Quantum Max Cut on a graph with 11 vertices and 19 edges

On 11 qubits, hᵢⱼ = (1 − SWAPᵢⱼ)/2 projects on a singlet. Bound the top eigenvalue λ of Σ hᵢⱼ over the 19 edges 1–2, 1–3, 1–8, 2–3, 2–10, 3–4, 3–11, 4–5, 4–9, 5–6, 5–7, 6–7, 6–11, 7–8, 7–10, 8–9, 9–10, 9–11, 10–11.

Bounds are rounded outwards (lower ones down, upper ones up). Percentages come from the printed bounds, and the share of λ that the matching achieves is rounded down.

Any state's score bounds λ from below. A maximum cut, {1,2,5,7,9,11} | {3,4,6,8,10}, misses 1–2, 3–4, 5–7, 9–11, and scores 15/2 as a product state. Singlets on the matching 1–8, 2–10, 4–9, 5–7, 6–11 leave 1/4 on the other edges, and score 5 + 14/4 = 8.5.

From above, a star of d edges has Σh ≤ (d+1)/2, so the positive parts of 2⟨h⟩ − 1 form a fractional matching. Its dual, yᵢ + yⱼ ≥ 1 with y = 1/2 on every vertex, gives λ ≤ (19 + 5.5)/2 = 12.25.

Squares of Hermitian operators are nonnegative, and expand by h² = h and {hᵢⱼ, hᵢₖ} = (hᵢⱼ + hᵢₖ − hⱼₖ)/2. Images are under (1 5)(2 6)(3 7)(4 8)(10 11).
  (2 − (h₁,₈ + h₇,₈ + h₈,₉))² = 4 − 2(h₁,₈ + h₇,₈ + h₈,₉) − 0.5(h₁,₇ + h₁,₉ + h₇,₉), weight 48, 2 images
  (10 − 5(h₂,₁₀ + h₇,₁₀) − 4h₉,₁₀ − 2h₁₀,₁₁)² = 100 − 47.5(h₂,₁₀ + h₇,₁₀) − 40h₉,₁₀ − 22h₁₀,₁₁ − 12.5h₂,₇ − 10(h₂,₉ + h₇,₉) − 5(h₂,₁₁ + h₇,₁₁) − 4h₉,₁₁, weight 2, 2 images
  (3 − 2(h₁,₂ + h₁,₃ + h₂,₃))² = 9 − 6(h₁,₂ + h₁,₃ + h₂,₃), weight 16, 2 images
  (3 − 2(h₉,₁₀ + h₉,₁₁ + h₁₀,₁₁))² = 9 − 6(h₉,₁₀ + h₉,₁₁ + h₁₀,₁₁), weight 1
The weighted sum is ≥ 0, with constant 2×48×4 + 2×2×100 + 2×16×9 + 9 = 1081. Dropping non-edges, each coefficient of −h should reach 96:
  1–2, 5–6: 16×6 = 96
  1–3, 5–7: 16×6 = 96
  1–8, 4–5: 48×2 = 96
  2–3, 6–7: 16×6 = 96
  2–10, 6–11: 2×47.5 = 95, short by 1 each
  3–4, 7–8: 48×2 = 96
  3–11, 7–10: 2×47.5 = 95, short by 1 each
  4–9, 8–9: 48×2 = 96
  9–10, 9–11: 2×40 + 2×4 + 6 = 94, short by 2 each
  10–11: 2×2×22 + 6 = 94, short by 2
Since h ≤ 1, λ ≤ (1081 + 10)/96 < 11.3646.

Diagonalization certifies 10.1213 ≤ λ ≤ 10.1214. Measured from the lower end, the stars are 21% off and these squares 12%. At level k of a hierarchy, a semidefinite program finds the best sum of squares of degree-k polynomials in Paulis or swaps:
  Pauli level 1 (30 moments): λ ≤ 14.0769, 39% off
  swap level 1 (540 moments, 0.1 s): λ ≤ 10.6809, 5.5% off
  Pauli level 2 (540 moments, 0.2 s): λ ≤ 10.3750, 2.5% off
  swap level 1 plus products of two edges (2594 moments, 11 s): λ ≤ 10.1246, 0.033% off

Uncertified ⟨h⟩ at swap level 1 (in brackets, the top eigenstate), for one edge of each symmetry class: 0.45 (0.23) on 1–2, 0.48 (0.36) on 1–3, 0.70 (0.80) on 1–8, 0.54 (0.71) on 2–3, 0.71 (0.70) on 2–10, 0.56 (0.47) on 3–4, 0.59 (0.61) on 3–11, 0.61 (0.57) on 4–9, 0.46 (0.32) on 9–10, 0.45 (0.58) on 10–11. The relaxation puts 17.760 on the 55 pairs within {1…11}, where a total spin ≥ 1/2 allows (11 − 1)(11 + 3)/8 = 17.5. That constraint alone gives 10.5998, closing 14% of the gap.

Total spin 11/2 scores 0. For each lower total spin S, the top eigenvalue, and its bound from swap level 1 with ⟨hS²⟩ = S(S+1)⟨h⟩ imposed:
  S = 9/2, irrep [10,1], dimension 11 − 1 = 10: 3.175; bound 3.242
  S = 7/2, irrep [9,2], dimension 55 − 11 = 44: 5.894; bound 6.144
  S = 5/2, irrep [8,3], dimension 165 − 55 = 110: 7.888; bound 8.311
  S = 3/2, irrep [7,4], dimension 330 − 165 = 165: 9.314; bound 9.765
  S = 1/2, irrep [6,5], dimension 462 − 330 = 132: 10.121; bound 10.599
Only S = 1/2 has a bound reaching λ.

By the printed squares alone, the matching achieves 8.5/11.3646 ≥ 74.7% of λ.